Two-electron density-matrix bounds for 1,2-dioxetane (C₂H₄O₂), (8e, 8o)

The model geometry is C2v, with these bond lengths in Å: C1–C2 1.52; C1–O2, C2–O1 1.44; O1–O2 1.43; C1–H1, C1–H2, C2–H3, C2–H4 1.09. Angle: H1–C1–C2 117°. Dihedrals: H1–C1–C2–O1 −113°, O2–C1–C2–O1 0°. H is the Coulomb Hamiltonian of 8 electrons in the 8 natural orbitals of a ¹A₁ CASSCF/cc-pVDZ solution, with 12 inner orbitals (6 a₁, 1 a₂, 1 b₁, 4 b₂) kept full. This finite model is defined by its integrals in double precision, and its lower bounds say nothing about the continuum.

Orbitals (C2v labels; main atomic weights):
1 (b₂): σ(C–H); H 1s 43%, C 2p 28%
2 (a₁): σ(C–H); H 1s 45%, C 2p 34%
3 (b₁): σ(C–H); C 2p 59%, H 1s 39%
4 (a₂): σ(C–H); H 1s 50%, C 2p 49%
5 (b₁): σ*(C–H); H 1s 59%, C 2p 34%
6 (a₁): σ*(C–H); H 1s 50%, C 2s 27%
7 (b₂): σ*(C–C, C–H); H 1s 55%, C 2s 26%
8 (a₂): σ*(C–H); H 1s 49%, C 2p 47%

The determinant Φ with occupations |22220000⟩ lies at −227.6477 hartree. E is H's lowest singlet eigenvalue, in millihartree (mEh) from there, and −E will be called the correlation energy. How closely does each positivity condition bound E, and what does it forbid?

Energy bounds are rounded outwards (lower ones down, upper ones up). The gaps and percentages that follow come from the printed numbers, and are rounded down where marked ≥.

⟨H⟩ is linear in the one- and two-electron density matrices (the moments), so its minimum under conditions that every state obeys is a lower bound, here certified in interval arithmetic. The minimizing moments are called the optimum. With annihilators a, occupations n = a†a and their total N, ⟨B†B⟩ ≥ 0 for any linear combination B of monomials aa (D), a†a† (Q) or a†a (G). For aaa (T1) or a†aa (T2), the three-electron terms cancel in ⟨B†B + BB†⟩ ≥ 0. The moments are spin-invariant, and obey the sum rules ⟨X(N − 8)⟩ = ⟨XS_z⟩ = 0 for X = 1 or a†a. So the 8 electrons form 10 singlet and 18 triplet pairs, as do the 8 holes. The 316 distinct moments fill blocks of these sizes.
operators | A₁ | A₂ | B₁ | B₂
D, Q, spin 0 | 12 | 8 | 8 | 8
D, Q, spin 1 | 4 | 8 | 8 | 8
G, spin 0 | 16 | 16 | 16 | 16
G, spin 1 | 16 | 16 | 16 | 16
T1, spin 1/2 | 42 | 42 | 42 | 42
T1, spin 3/2 | 14 | 14 | 14 | 14
T2, spin 1/2 | 128 | 128 | 128 | 128
T2, spin 3/2 | 56 | 56 | 56 | 56

H couples Φ by V = 124 mEh to a function with occupations |22111001⟩ that lies Δ = 2260 above it, so those two alone reach about Δ/2 − √(V² + Δ²/4) = −6.8. Full CI (468 ¹A₁ functions) gives a state Ψ with the leading weights |22220000⟩ 0.963, |22111001⟩ 0.0045, |11220110⟩ 0.0036, |21210101⟩ 0.0023, |12210011⟩ 0.0022, |21121100⟩ 0.0021 and occupations 1.984, 1.983, 1.981, 1.978, 0.020, 0.019, 0.019, 0.018. Ψ proves E ≤ −71.1103 and is numerically exact, so a lower bound's gap to that is its own slack. Among cheaper upper bounds, CISD (45 functions) gives −69.13, CISDT (149 functions) gives −69.19 and CISDTQ (319 functions) gives −71.089.

In the ladder, Pauli caps each spin orbital at one electron. An eigenvalue is the least value of a condition's mean square over B with coefficients of norm 1, and the last column has those below −10⁻⁵ of the next two conditions, at each optimum.
conditions | E ≥ | gap | gap over −E | seconds | eigenvalues
D | −4667 | 4595.8897 | 6463% | 0.09 | Q −3.0, G −12
D+Pauli | −3731 | 3659.8897 | 5147% | 0.09 | Q −1.0, G −6.0
DQ | −377 | 305.8897 | 430% | 0.1 | G −3.0, T1 −0.50
DG | −74.83 | 3.7197 | 5.2% | 0.2 | Q −0.017, T1 −0.015
DQG | −73.44 | 2.3297 | 3.3% | 0.2 | T1 −0.0031, T2 −0.0077
DQG+T1 | −71.537 | 0.4267 | 0.60% | 0.6 | T2 −0.0018
DQG+T2 | −71.1456 | 0.0353 | 0.050% | 2.7 | –
DQG+T1+T2 | −71.1454 | 0.0351 | 0.049% | 3.5 | –

D alone lets orbital 1 [σ(C–H)] hold 3.86 electrons, and Pauli closes 20% of the D gap.

The D+Pauli optimum violates Q, for example on orbital 3 [σ(C–H)]. For B = a†₃↑a†₃↓, B†B = (1−n₃↑)(1−n₃↓) = 1 − n₃↑ − n₃↓ + n₃↑n₃↓ has the mean 0.003 in Ψ, but −0.990 in that optimum. In all, Q closes 92% of the D+Pauli gap. Imposing this inequality alone gives E ≥ −3727, or 0.1% of the gain from Q.

The DQ optimum violates G, for example on orbitals 1, 2, 3, 4 [σ(C–H)]. Take B₁ = a†₂↑a₃↓ and B₂ = a†₁↑a₄↓.
rounded mean of | Ψ | DQ
B₁†B₁ = (1−n₂↑)n₃↓ = n₃↓ − n₂↑n₃↓ | 0.007 | −0.249
B₂†B₂ = (1−n₁↑)n₄↓ = n₄↓ − n₁↑n₄↓ | 0.006 | −0.249
B₁†B₂ = a†₃↓a₂↑a†₁↑a₄↓ = −a†₁↑a†₃↓a₄↓a₂↑ | 0.002 | −1.245
The last column's −0.249 for B₁ is already impossible, and the cross term makes it worse. For B = B₁ + B₂, ⟨B†B⟩ = −0.249 − 0.249 − 2×1.245 = −2.988, against 0.017 in Ψ. In all, G closes 99.2% of the DQ gap. Imposing this 2×2 block alone gives E ≥ −374, or 1.0% of the gain from G. All of G on these 4 orbitals gives E ≥ −372, or 1.6% of that gain.

The DG optimum violates Q, for example on orbitals 1, 2 [σ(C–H)]. Take B₁ = a†₂↑a†₂↓ and B₂ = a†₁↑a†₁↓.
rounded mean of | Ψ | DG
B₁†B₁ = (1−n₂↑)(1−n₂↓) = 1 − n₂↑ − n₂↓ + n₂↑n₂↓ | 0.0023 | −0.0006
B₂†B₂ = (1−n₁↑)(1−n₁↓) = 1 − n₁↑ − n₁↓ + n₁↑n₁↓ | 0.0021 | −0.0007
B₁†B₂ = a₂↓a₂↑a†₁↑a†₁↓ = a†₁↑a†₁↓a₂↓a₂↑ | 0.0021 | −0.0021
The last column's −0.0007 for B₂ is already impossible, and the cross term makes it worse. For B = B₁ + B₂, ⟨B†B⟩ = −0.0006 − 0.0007 − 2×0.0021 = −0.0055, against 0.0086 in Ψ. In all, Q closes 37% of the DG gap. Imposing this 2×2 block alone gains next to nothing. All of Q on these 2 orbitals gains next to nothing.

The DQG optimum violates T1, for example on orbitals 1 [σ(C–H)], 6 [σ*(C–H)] and 7 [σ*(C–C, C–H)]. For B = a₇↑a₆↑a₁↑ (braces are anticommutators), {B†, B} = n₁↑n₆↑n₇↑ + (1−n₁↑)(1−n₆↑)(1−n₇↑) = 1 − n₁↑ − n₆↑ − n₇↑ + n₁↑n₆↑ + n₁↑n₇↑ + n₆↑n₇↑ has the mean 0.0019 in Ψ, but −0.0013 in that optimum. In all, T1 closes 82% of the DQG gap. Imposing this inequality alone gains next to nothing. All of T1 on these 3 orbitals gains next to nothing.

The DQG optimum violates T2, for example on orbitals 1, 3 [σ(C–H)], 5 [σ*(C–H)] and 7 [σ*(C–C, C–H)]. Take B₁ = a†₃↓a₅↑a₁↑ and B₂ = a†₁↓a₇↑a₁↑.
rounded mean of | Ψ | DQG
{B₁†, B₁} = n₁↑(1−n₃↓)n₅↑ + (1−n₁↑)n₃↓(1−n₅↑) = n₃↓ − n₁↑n₃↓ + n₁↑n₅↑ − n₃↓n₅↑ | 0.0082 | 0.0066
{B₂†, B₂} = n₁↑(1−n₁↓)n₇↑ + (1−n₁↑)n₁↓(1−n₇↑) | 0.0051 | 0.0009
{B₁†, B₂} = −[n₁↑ + (1−n₁↑)]a†₁↓a†₅↑a₇↑a₃↓ = −a†₁↓a†₅↑a₇↑a₃↓ | −0.0023 | −0.0033
In the last column the cross term's size exceeds the Cauchy–Schwarz limit √(0.0066×0.0009) = 0.0024. For B = B₁ + 2B₂, ⟨B†B + BB†⟩ = 0.0066 + 4×0.0009 − 4×0.0033 = −0.0030, against 0.0194 in Ψ. In all, T2 closes 98% of the DQG gap. Imposing this 2×2 block alone gains next to nothing. All of T2 on these 4 orbitals gains next to nothing.

T2 closes 92% of the DQG+T1 gap. Its eigenvalue −0.0018 at that optimum belongs to B = 0.26 n₈↑a₃↑ − 0.25 a†₃↓a₄↓a₄↑ + 0.23 n₅↑a₃↑ + 0.23 a†₄↓a₄↑a₃↓ + 0.21 n₈↓a₃↑ + …

The optima's moments, here and above, are uncertified. In this selection, n with no arrow counts both spins, and S is an orbital's spin.
rounded mean of | Ψ | DQG+T1+T2 | DQG+T1 | DQG | DQ
n₁ | 1.984 | 1.983 | 1.983 | 1.982 | 1.000
n₂ | 1.983 | 1.983 | 1.983 | 1.982 | 1.000
n₃ | 1.981 | 1.981 | 1.981 | 1.981 | 1.000
n₄ | 1.978 | 1.978 | 1.977 | 1.978 | 1.000
n₅ | 0.020 | 0.020 | 0.020 | 0.022 | 1.000
n₆ | 0.019 | 0.019 | 0.019 | 0.019 | 1.000
n₇ | 0.019 | 0.019 | 0.019 | 0.018 | 1.000
n₈ | 0.018 | 0.018 | 0.018 | 0.019 | 1.000
a†₅↑a†₅↓a₃↓a₃↑ | −0.036 | −0.036 | −0.035 | −0.039 | 0.000
a†₈↑a†₈↓a₄↓a₄↑ | −0.036 | −0.036 | −0.033 | −0.032 | 0.000
a†₅↑a†₅↓a₄↓a₄↑ | −0.035 | −0.035 | −0.038 | −0.052 | 0.000
S₃·S₄ | −0.005 | −0.005 | −0.003 | −0.004 | 0.000

So −71.1454 ≤ E ≤ −71.1103. CISD provably holds at least 69.13/73.44 ≥ 94.1% of the correlation energy by DQG, and 69.13/71.1454 ≥ 97.1% by DQG+T1+T2.